Anticommutation bounds for the Kitaev model in a field on a pair of 7-rings joined through a linking site

With Pauli matrices X, Y, Z on 15 sites, H is the sum of
XᵢXⱼ on i–j = 1–2, 4–5, 6–7, 8–15, 11–12
3YᵢYⱼ on i–j = 1–15, 2–3, 5–6, 8–14, 9–10, 12–13
2ZᵢZⱼ on i–j = 1–7, 3–4, 8–9, 10–11, 13–14
−Zᵢ on every site
Bound its lowest eigenvalue E₀.

Bounds, including those on the stars' eigenvalues, are rounded outwards (lower ones down, upper ones up). Percentages come from the printed bounds.

The 31 terms alone give E₀ ≥ −20×1 − 6×3 − 5×2 = −48. If strings P anticommute in pairs, (Σ cP)² = Σ c². Split H into such groups, and add up their minima:
  X₁X₂ + 3Y₁Y₁₅ + 2Z₁Z₇ ≥ −√14
  X₄X₅ + 3Y₅Y₆ − Z₅ ≥ −√11
  X₆X₇ − Z₇ ≥ −√2
  X₈X₁₅ + 3Y₈Y₁₄ + 2Z₈Z₉ ≥ −√14
  X₁₁X₁₂ − Z₁₁ ≥ −√2
  3Y₂Y₃ + 2Z₃Z₄ ≥ −√13
  3Y₉Y₁₀ + 2Z₁₀Z₁₁ ≥ −√13
  3Y₁₂Y₁₃ + 2Z₁₃Z₁₄ ≥ −√13
  the 12 terms left, one by one, ≥ −12
So E₀ ≥ −2×√14 − √11 − 2×√2 − 3×√13 − 12×1 ≥ −36.446.

Halving some terms between two groups does better:
  0.5X₁X₂ + 1.5Y₁Y₁₅ + 2Z₁Z₇ ≥ −√6.5
  0.5X₁X₂ + 1.5Y₁Y₁₅ − Z₁ ≥ −√3.5
  0.5X₄X₅ + 1.5Y₅Y₆ − Z₅ ≥ −√3.5
  0.5X₄X₅ − Z₄ ≥ −√1.25
  0.5X₆X₇ + 1.5Y₅Y₆ − Z₆ ≥ −√3.5
  0.5X₆X₇ − Z₇ ≥ −√1.25
  0.5X₈X₁₅ + 1.5Y₈Y₁₄ + 2Z₈Z₉ ≥ −√6.5
  0.5X₈X₁₅ + 1.5Y₈Y₁₄ − Z₈ ≥ −√3.5
  0.5X₁₁X₁₂ + 1.5Y₁₂Y₁₃ − Z₁₂ ≥ −√3.5
  0.5X₁₁X₁₂ − Z₁₁ ≥ −√1.25
  1.5Y₂Y₃ + 2Z₃Z₄ ≥ −2.5
  1.5Y₂Y₃ − Z₃ ≥ −√3.25
  1.5Y₉Y₁₀ + 2Z₁₀Z₁₁ ≥ −2.5
  1.5Y₉Y₁₀ − Z₉ ≥ −√3.25
  1.5Y₁₂Y₁₃ + 2Z₁₃Z₁₄ ≥ −2.5
  the 5 terms left, one by one, ≥ −5
So E₀ ≥ −2×√6.5 − 5×√3.5 − 3×√1.25 − 3×2.5 − 2×√3.25 − 5×1 ≥ −33.913.

Or split H into stars, each with the field on a site and half of each of its bonds. Their lowest eigenvalues are at least −2.55 for {1,8}, −1.871 for {2,5,6,12,15}, −2.501 for {3,9,10,13,14} and −2.062 for {4,7,11}, so E₀ ≥ −33.146.

From above, take a stabilizer state with Z₄ = Z₇ = Z₁₁ = +1 and Y₁Y₁₅ = Y₂Y₃ = Y₅Y₆ = Y₈Y₁₄ = Y₉Y₁₀ = Y₁₂Y₁₃ = −1. The other 22 terms average 0, as each anticommutes with one of these (X₁X₂ with Y₁Y₁₅, X₄X₅ with Z₄, X₆X₇ with Z₇, X₈X₁₅ with Y₁Y₁₅, X₁₁X₁₂ with Z₁₁, Z₁Z₇ with Y₁Y₁₅, Z₃Z₄ with Y₂Y₃, Z₈Z₉ with Y₈Y₁₄, …). So E₀ ≤ −6×3 − 3×1 = −21.

A Lanczos vector on 32,768 states certifies E₀ ≤ −25.00656. Relative to that upper bound, the groups are 36% off, the stars 33% and the stabilizer state 16%. A moment bound minimizes ⟨H⟩ requiring only ⟨O†O⟩ ≥ 0, for O in the span of 1 and:
  the 45 single Paulis (170 moments after symmetry): E₀ ≥ −33.871, 35% off
  the 31 terms, knowing only which anticommute (Lovász): E₀ ≥ −32.360, 29% off
  the terms, with their true products (440 moments): E₀ ≥ −26.085, 4.3% off
  + all strings on a site or bond (1680 moments, 1 s): E₀ ≥ −25.340, 1.3% off
  + products of touching terms (2105 moments, 3 s): E₀ ≥ −25.054, 0.19% off

Uncertified means of each type of term:
term | Lovász | last relaxation | a ground state
XX | −0.292 | −0.233 | −0.215
YY | −0.624 | −0.826 | −0.832
ZZ | −0.796 | −0.420 | −0.403
Z | 0.780 | 0.322 | 0.329